A particle on the complete bipartite graph of 3 + 3 sites with four leads

A particle hops with amplitude −1 along the bonds 1–4, 1–5, 1–6, 2–4, 2–5, 2–6, 3–4, 3–5, 3–6, and along semi-infinite chains: one at site 3, one at site 4, one at site 5 and one at site 6. The graph's sites have energies ε, and the chains' sites 0. Is the bottom of the spectrum, E₀, a bound state below the band edge −2?
  (a) ε = (2, 1, 0, 0, 1, 0)
  (b) ε = (0, 1, 3, 0, 1, 2)
  (c) ε = (1, 0, 2, 0, 2, 3)
  (d) ε = (−1, 1, −1, −1, −1, 1)

Bounds are rounded outwards (lower ones down, upper ones up). Percentages come from the rounded numbers as printed.

(a) No hopping is positive, so for any positive ψ, H minus the ratios Hψ/ψ is a sum of squares. The least ratio is therefore a lower bound, even if ψ is not normalizable. Let ψ change by a factor x with each step out along a chain, where the ratio is then −x − 1/x. With x = 5/12 and ψ = (14, 17, 27, 24, 17, 24), Hψ on the graph is
  28 − 24 − 17 − 24 = −37, 17 − 24 − 17 − 24 = −48, −24 − 17 − 24 − 45/4 = −305/4, −14 − 17 − 27 − 10 = −68, 17 − 14 − 17 − 27 − 85/12 = −577/12, −14 − 17 − 27 − 10 = −68
The least ratio is −17/6 there and −169/60 outside, so E₀ ≥ −17/6 ≥ −2.8334.

For an upper bound, take x = 2/5 and ψ = (4, 5, 8, 7, 5, 7). A chain at site i has the amplitudes ψᵢx, ψᵢx², …, which add ψᵢ²x²/(1 − x²) to the squared norm and −2ψᵢ²x/(1 − x²) to the energy. Over the chains Σψᵢ² = 187, so ⟨H⟩ = [−2(28 + 20 + 28 + 35 + 25 + 35 + 56 + 40 + 56) + 32 + 25 + 25 − 187·(20/21)]/[228 + 187·(4/21)] = −487/173 ≤ −2.8150. As that is below −2, the particle binds.

Hence −2.8334 ≤ E₀ ≤ −2.8150, a gap of 2.3% of the trial state's binding energy (2.815 − 2 = 0.815). Numerically (uncertified) E₀ ≈ −2.8158, so the lower bound has 96% of the slack.

(b) With x = 1/2 and ψ = (24, 17, 12, 27, 18, 14), Hψ is
  −27 − 18 − 14 = −59, 17 − 27 − 18 − 14 = −42, 36 − 27 − 18 − 14 − 6 = −29, −24 − 17 − 12 − 27/2 = −133/2, 18 − 24 − 17 − 12 − 9 = −44, 28 − 24 − 17 − 12 − 7 = −32
The least ratio is −42/17 there and −5/2 outside, so E₀ ≥ −5/2 = −2.5.

For an upper bound, take x = 1/2 and ψ = (7, 5, 3, 8, 5, 4). Over the chains Σψᵢ² = 114, so ⟨H⟩ = [−2(56 + 35 + 28 + 40 + 25 + 20 + 24 + 15 + 12) + 25 + 27 + 25 + 32 − 114·(4/3)]/[188 + 114·(1/3)] = −553/226 ≤ −2.4469. As that is below −2, the particle binds.

Hence −2.5 ≤ E₀ ≤ −2.4469, a gap of 12% of the trial state's binding energy (2.4469 − 2 = 0.4469). Numerically E₀ ≈ −2.4526, so the lower bound has 89% of the slack.

(c) With x = 6/11 and ψ = (16, 23, 14, 29, 14, 11), Hψ is
  16 − 29 − 14 − 11 = −38, −29 − 14 − 11 = −54, 28 − 29 − 14 − 11 − 84/11 = −370/11, −16 − 23 − 14 − 174/11 = −757/11, 28 − 16 − 23 − 14 − 84/11 = −359/11, 33 − 16 − 23 − 14 − 6 = −26
The least ratio is −185/77 there and −157/66 outside, so E₀ ≥ −185/77 ≥ −2.4026.

For an upper bound, take x = 1/2 and ψ = (5, 7, 4, 9, 4, 3). Over the chains Σψᵢ² = 122, so ⟨H⟩ = [−2(45 + 20 + 15 + 63 + 28 + 21 + 36 + 16 + 12) + 25 + 32 + 32 + 27 − 122·(4/3)]/[196 + 122·(1/3)] = −838/355 ≤ −2.3605. As that is below −2, the particle binds.

Hence −2.4026 ≤ E₀ ≤ −2.3605, a gap of 12% of the trial state's binding energy (2.3605 − 2 = 0.3605). Numerically E₀ ≈ −2.3683, so the lower bound has 81% of the slack.

(d) With x = 2/7 and ψ = (24, 14, 27, 26, 26, 15), Hψ is
  −24 − 26 − 26 − 15 = −91, 14 − 26 − 26 − 15 = −53, −27 − 26 − 26 − 15 − 54/7 = −712/7, −26 − 24 − 14 − 27 − 52/7 = −689/7, −26 − 24 − 14 − 27 − 52/7 = −689/7, 15 − 24 − 14 − 27 − 30/7 = −380/7
The least ratio is −91/24 there and −53/14 outside, so E₀ ≥ −91/24 ≥ −3.7917.

For an upper bound, take x = 2/7 and ψ = (8, 5, 9, 9, 9, 5). Over the chains Σψᵢ² = 268, so ⟨H⟩ = [−2(72 + 72 + 40 + 45 + 45 + 25 + 81 + 81 + 45) − 64 + 25 − 81 − 81 − 81 + 25 − 268·(28/45)]/[357 + 268·(4/45)] ≤ −3.7701. As that is below −2, the particle binds.

Hence −3.7917 ≤ E₀ ≤ −3.7701, a gap of 1.2% of the trial state's binding energy (3.7701 − 2 = 1.7701). Numerically E₀ ≈ −3.7716, so the lower bound has 93% of the slack.